The low levels of Li₆H₆²³⁺ as a hexagonal antiprism

Nuclei 1–6 (charge 1) are at height z = 0.24, 0.6 from the z axis, at azimuths 0°, 60°, …, 300°; nuclei 7–12 (charge 3) are at height z = −0.24, 0.6 from the z axis, at azimuths 30°, 90°, …, 330°. They are held fixed. An electron in ℝ³, at distances r₁, …, r₁₂ from them, has H = −½Δ − 1/r₁ − … − 1/r₆ − 3/r₇ − … − 3/r₁₂ in atomic units. Which levels lie below −18, and in what order?

Bounds are rounded outwards (lower ones down, upper ones up). Gaps come from the printed bounds.

The point group C₆v makes the sites within {1–6} and {7–12} equivalent. Its 6 symmetry sectors are named here by a function that belongs to each, about the centroid, (s) being the invariant one and φ the azimuth; (x,y) and (xy) are 2-fold. The second level of (s) is called 2(s). One s orbital on each of the 12 sites spans 2×(s), 2×(x,y), 2×(xy), (cos 3φ) and (sin 3φ), and the 36 p orbitals span 4×(s), 6×(x,y), 6×(xy), 3×(cos 3φ), 3×(sin 3φ) and 2×(sin 6φ).

The table gives the distances Rᵢⱼ and, from their unrounded values, the potential of the other charges Zⱼ and ⟨H⟩ (rounded up) in each nucleus's own 1s orbital.
site | to 1–6 | to 7–12 | Σ Zⱼ/Rᵢⱼ | 1s energy
1 | 0.6 (×2), 1.04 (×2), 1.2 | 0.572 (×2), 0.975 (×2), 1.25 (×2) | 27.5 | −17.8
7 | 0.572 (×2), 0.975 (×2), 1.25 (×2) | 0.6 (×2), 1.04 (×2), 1.2 | 25.4 | −28.7

By Birman–Schwinger, the levels below −(6)²/2 are as many as the eigenvalues above 6 of Σ ZᵢPᵢₙ/n, where Zᵢ is site i's charge and Pᵢₙ projects on its shell n of Sturmians (hydrogen orbitals with exponent 6) in the inner product of −½Δ + 18. Past shell N, replacing 1/n by 0 can only lower that count, and by 1/(N+1) only raise it. The larger count is finite once 24/(N+1) < 6, from N = 4 on. Interval arithmetic gives these numbers of levels in each sector, and of states in all:
N | (s) | (x,y) | (xy) | (sin 3φ) | others | states | time
2 | ≥1 | ≥0 | ≥0 | ≥0 | ≥0 | ≥1 | 20 ms
3 | ≥1 | ≥1 | ≥0 | ≥0 | ≥0 | ≥3 | 30 ms
4 | 2–5 | 1–4 | 0–3 | 0–1 | 0–1 | 4–21 | 90 ms
6 | 4 | 2 | 1 | 0–1 | 0 | 10–11 | 0.2 s
8 | 4 | 2 | 1 | 1 | 0 | 11 | 0.8 s
So exactly 11 states, not counting spin, lie below −18.

Moving the exponent from 6 until a count changes encloses each level E.
level | N=4 (0.5 s) | N=8 (1.5 s) | N=11 (10 s) | functions | last gap/(−E)
1(s) | [−35.0, −29.9] | [−33.85, −33.64] | [−33.798, −33.722] | 572 | 0.2%
2(s) | [−25.9, −20.4] | [−24.81, −24.70] | [−24.785, −24.757] | 572 | 0.1%
3(s) | [−24.1, −15.1] | [−22.16, −21.93] | [−22.111, −22.046] | 572 | 0.3%
4(s) | [−20.6, −13.2] | [−18.97, −18.79] | [−18.929, −18.887] | 572 | 0.2%
1(x,y) | [−32.3, −23.3] | [−30.22, −29.87] | [−30.14, −30.01] | 1012 | 0.4%
2(x,y) | [−22.8, −13.4] | [−20.86, −20.64] | [−20.820, −20.774] | 1012 | 0.2%
1(xy) | [−28.7, −15.0] | [−25.06, −24.48] | [−24.94, −24.75] | 1012 | 0.8%
1(sin 3φ) | [−26.7, −7.3] | [−20.5, −19.1] | [−20.16, −19.80] | 506 | 2%
Of 21 pairs of levels in different sectors, these columns order 4, 20 and 20. N = 11 proves 1(s) < 1(x,y) < (1(xy), 2(s), overlapping) < 3(s) < 2(x,y) < 1(sin 3φ) < 4(s).

The counts are also what Lehmann's method needs. If (H−λ)(H+18) is negative on the span of m independent trial functions of a sector, the top m of its counted levels lie above λ. With Ritz's upper bounds, even-tempered s, p, d and f Gaussians of that symmetry give
1(s) in [−33.77068, −33.77053], 2(s) in [−24.7766, −24.7750], 3(s) in [−22.0908, −22.0887] and 4(s) in [−18.934, −18.914] (214 functions, 143 s);
1(xy) in [−24.86679, −24.86666] (304 functions, 683 s).
Taking the better of each pair of bounds, 1(s) < 1(x,y) < 1(xy) < 2(s) < 3(s) < 2(x,y) < 1(sin 3φ) < 4(s).

The first excitation, to 1(x,y), costs between 3.63 and 3.77.

With all lengths times 0.5, N = 11 gives 1(s) in [−59.704, −59.665], 1(x,y) in [−46.825, −46.760], 1(xy) in [−31.855, −31.779], 2(s) in [−38.451, −38.438], 3(s) in [−30.318, −30.307], 2(x,y) in [−27.505, −27.480], 1(sin 3φ) in [−19.645, −19.557] and 4(s) in [−26.168, −26.138]. So on the way 1(xy) crosses 2(s) and 1(sin 3φ) crosses 4(s).